Temple and Schur bounds for Mn₅ as a triangular bipyramid

All 5 sites are Mn³⁺ (s = 2). H = Σ J Sᵢ·Sⱼ over 9 bonds (model values, cm⁻¹):
J = 10 on 1–5, 3–4
J = 4 on 1–4, 2–4, 2–5
J = −4 on 1–2, 1–3, 2–3
J = 3 on 3–5
Bound E(S), the lowest energy of total spin S, and find the ground state's spin.

Bounds are rounded outwards (lower ones down, upper ones up), and the squared elements w and the terms of Schur's sum are rounded up. Errors and differences come from the printed numbers.

With S(…) summing spins, H is H₀ = −4 S₁·S₃ − 4 S(1,3)·S₂ + 4 S(1,2,3)·S(4,5) plus V = 6 S₁·S₅ + 6 S₃·S₄ − S₃·S₅. If S(1,3), S(1,2,3) and S(4,5) have spins a, b and c, H₀ has Kambe's levels ε = −4 b(b+1) − 2 c(c+1) + 2 S(S+1) + 36. Piece by piece,
  6 S₁·S₅ ≥ −6×2×(2 + 1) = −36
  6 S₃·S₄ ≥ −6×2×(2 + 1) = −36
  −S₃·S₅ ≥ −2×2 = −4
So V ≥ −36 − 36 − 4 = −76.

By Weyl, a sector's nth level is at least its nth ε − 76; ρ is this bound for n = 2. Its first Kambe state has ⟨H⟩ = η ≥ E, where each bond of V adds J × projection factors × the dot product of the groups it joins. V's squared elements w to other states follow from 6j symbols, and only nonzero ones are listed. Temple gives E ≥ η − Σw/(ρ − η) if η < ρ. The Schur complement gives E ≥ L if L < ρ and Σ w/(ε − 76 − L) ≤ η − L.

S = 2, 65 multiplets: (a, b, c) = (4, 6, 4) at ε = −160, (3, 5, 4) at −112, (4, 5, 4) at −112, (3, 5, 3) at −96, …
  η = −160 + 6×(1/3)×(1/2)×(−28) + 6×(1/3)×(1/2)×(−28) − 1×(1/3)×(1/2)×(−28) = −634/3, between −211.334 and −211.333, and ρ = −188.
  To (3, 5, 4) at −112: w = (6 − 6 + 1)²×13/33 < 0.394
  To (4, 5, 4) at −112: w = (6 + 6 − 1)²×13/99 < 15.89
  To (3, 5, 3) at −96: w = (6 + 6 + 1)²×13/11 < 199.8
  To (4, 5, 3) at −96: w = (6 − 6 − 1)²×13/33 < 0.394
  Temple: E ≥ −211.334 − 216.478/23.333 ≥ −220.62.
  Schur: L = −216.42 works, as 0.394/28.42 + 15.89/28.42 + 199.8/44.42 + 0.394/44.42 ≤ 0.014 + 0.56 + 4.498 + 0.009 = 5.081 ≤ 5.086.

S = 3, 70 multiplets: (a, b, c) = (4, 6, 4) at ε = −148, (4, 6, 3) at −132, (3, 5, 4) at −100, (4, 5, 4) at −100, …
  η = −148 + 6×(1/3)×(1/2)×(−25) + 6×(1/3)×(1/2)×(−25) − 1×(1/3)×(1/2)×(−25) = −1163/6, between −193.834 and −193.833, and ρ = −208.
  To (4, 6, 3) at −132: w = (6 − 6 − 1)²×7/12 < 0.5834
  To (3, 5, 4) at −100: w = (6 − 6 + 1)²×245/264 < 0.9281
  To (4, 5, 4) at −100: w = (6 + 6 − 1)²×245/792 < 37.44
  To (3, 5, 3) at −84: w = (6 + 6 + 1)²×91/88 < 174.8
  To (4, 5, 3) at −84: w = (6 − 6 − 1)²×91/264 < 0.3447
  Temple fails, as η ≥ ρ.
  Schur: L = −208.07 works, as 0.5834/0.07 + 0.9281/32.07 + 37.44/32.07 + 174.8/48.07 + 0.3447/48.07 ≤ 8.335 + 0.029 + 1.168 + 3.637 + 0.008 = 13.177 ≤ 14.236.

S = 4, 64 multiplets: (a, b, c) = (4, 6, 4) at ε = −132, (4, 6, 3) at −116, (4, 6, 2) at −104, (3, 5, 4) at −84, …
  η = −132 + 6×(1/3)×(1/2)×(−21) + 6×(1/3)×(1/2)×(−21) − 1×(1/3)×(1/2)×(−21) = −170.5, and ρ = −192.
  To (4, 6, 3) at −116: w = (6 − 6 − 1)²×5/4 = 1.25
  To (3, 5, 4) at −84: w = (6 − 6 + 1)²×135/88 < 1.535
  To (4, 5, 4) at −84: w = (6 + 6 − 1)²×45/88 = 61.875
  To (3, 5, 3) at −68: w = (6 + 6 + 1)²×75/88 < 144.1
  To (4, 5, 3) at −68: w = (6 − 6 − 1)²×25/88 < 0.2841
  Temple fails, as η ≥ ρ.
  Schur: L = −192.08 works, as 1.25/0.08 + 1.535/32.08 + 61.875/32.08 + 144.1/48.08 + 0.2841/48.08 ≤ 15.625 + 0.048 + 1.929 + 2.998 + 0.006 = 20.606 ≤ 21.58.

S = 1, 45 multiplets: (a, b, c) = (3, 5, 4) at ε = −120, (4, 5, 4) at −120, (2, 4, 4) at −80, (3, 4, 4) at −80, …
  η = −120 + 6×(3/10)×(1/2)×(−24) + 6×(3/10)×(1/2)×(−24) − 1×(3/10)×(1/2)×(−24) = −159.6. The lowest ε is degenerate, so Weyl's E ≥ −196 stands.

Diagonalization certifies −214.0469 ≤ E(2) ≤ −214.0468. Errors from that upper end, relative to η − E ≈ −211.333 + 214.0468 = 2.7138, with Schur and Ritz keeping the lowest Kambe states exactly:
  Weyl: ≥ −236 (809%)
  Temple: ≥ −220.62 (242%)
  1 state: ≥ −216.42 (87%), ≤ −211.333 (100%)
  3 states: ≥ −216.21 (80%), ≤ −211.62 (89%)
  5 states: ≥ −214.128 (3.0%), ≤ −213.91 (5.0%)
  11 states: ≥ −214.119 (2.7%), ≤ −213.93 (4.3%)
  18 states: ≥ −214.0491 (0.085%), ≤ −214.0422 (0.17%)
Second-order perturbation theory, −211.333 − 0.394/48 − 15.89/48 − 199.8/64 − 0.394/64 ≈ −214.80, is too low by 28% of η − E.

For other spins Weyl gives E(5) ≥ −188 from (4, 6, 4), E(6) ≥ −164 from (4, 6, 4), E(0) ≥ −160 from (2, 4, 4), and no less for the rest. So S = 2 is lowest, by between −208.07 + 214.0468 = 5.9768 and −193.833 + 214.0469 = 20.2139 cm⁻¹.